Two-sided bounds on the π ionization energies of 2-azabutadiene

2-Azabutadiene, C₃H₅N, is the planar all-trans zigzag CH₂–N–CH–CH₂, numbered 1 to 4 in that order. Its chain bonds lie in the yz plane at ±30° to +y, with the even atoms towards +z, and all its angles are 120°. It has C1–N2 = 1.27, N2–C3 = 1.39, C3–C4 = 1.34 and C–H = 1.09 Å. Ĥ is the Coulomb Hamiltonian of 4 π electrons (26 more are frozen) in 4 orbitals: π₁² π₂² of Hartree–Fock (RHF) in cc-pVDZ, and the 2 virtual π combinations closest to the STO-3G space. Its rounded integrals define a finite-basis problem, not the continuum one. Energies are in eV, with totals counted from E(RHF) = −170.925 Eh. The Fock levels are π₁ −13.64 (45% on N2), π₂ −9.21 (42% on C4), π₃ 5.55 (40% on C1) and π₄ 9.90 (37% on C3). Percentages are uncertified weights of orbitals on atoms and, below, of vectors in excitations i → a of the RHF determinant (only the largest are listed).

ψ is the lowest of 20 ¹A′ states (in Cs). Bound the vertical ionization energies I₁ ≤ I₂ ≤ …, counted within each symmetry, to ²A″ states of C₃H₅N⁺ in the same orbitals, with trial spaces of up to n + 1 holes and n particles (1h, 2h1p, …) and sharp floors under higher levels. Bounds are rounded outwards. Widths are taken from the printed bounds; other table entries, intermediate steps and diagnostics use unrounded values.

As exceptions, the intervals for I + ε and comparisons between bounds come from the printed numbers. In the tables, the Ritz value θ₁ is an upper bound, and so is rounded up.

A converged Temple bound fixes ψ's energy at −1.5011. Counted from there, Ritz values θ_j are upper bounds on I_j. Let W be the Gram matrix of their residuals, with W₁₁ = σ₁². Let β_m be level m + 1, rounded down after an untimed diagonalization and proved by a Cholesky factorization, so that I_(m+1) ≥ β_m. If θ_m < β_m, the eigenvalues of the m×m matrix θ_j δ_jk − W_jk/√((β_m − θ_j)(β_m − θ_k)) are lower bounds on I₁ to I_m (Lehmann; Temple for m = 1).

²A″ has 20 states, beginning with 96% π₂ hole, 85% π₁ hole, 70% π₂² → π₃ and 60% π₂² → π₄, and β₁ = 13.59, β₂ = 16.21 and β₃ = 18.27. The bare π₂ hole has θ = 9.214 + 1.501, and 24% of its variance is from 2h1p terms; its largest part is 25% π₁ π₂² → π₃ π₄. At 2h1p, θ₁ = 10.365, θ₂ = 14.120, W₁₁ = 12.19, W₂₂ = 9.501 and |W₁₂| = 1.053. Temple gives I₁ ≥ 10.365 − 12.19/(13.59 − 10.365) ≈ 6.58. For m = 2 the diagonal is 10.365 − 12.19/5.845 = 8.28 and 14.120 − 9.501/2.090 = 9.57, and the coupling 1.053/√(5.845×2.090) = 0.301, so I₁ ≥ 8.21 and I₂ ≥ 9.64.
space | size | ms | θ₁ | σ₁ | I₁ ≥ (m = 1) | I₁ ≥ (m = 2) | I₁ ≥ (m = 3) | I₂ without β₁
1h | 2 | 0.9 | 10.72 | 4.42 | 3.90 | −6.99 | – | [7.17, 15.14]
2h1p | 10 | 1 | 10.37 | 3.49 | 6.58 | 8.21 | 7.69 | [9.64, 14.12]
3h2p | 18 | 1 | 9.8544 | 0.213 | 9.8422 | 9.8471 | 9.8479 | [13.578, 13.598]
At 3h2p, m = 3 is 1.9 times as tight as Temple. At 1h, m = 2 is 2.6 times looser than Temple.

The best bounds, including those from β, compare with Koopmans' theorem (ε is the Fock level, as rounded) as follows, for the distinct tabulated levels enclosed to within 2 eV:
state | largest part | I | width/I | Koopmans' −ε | I + ε
1 ²A″ | 96% π₂ hole | [9.8479, 9.8544] | 0.066% | 9.21 | [0.6379, 0.6444]
2 ²A″ | 85% π₁ hole | [13.59, 13.598] | 0.059% | 13.64 | [−0.050, −0.042]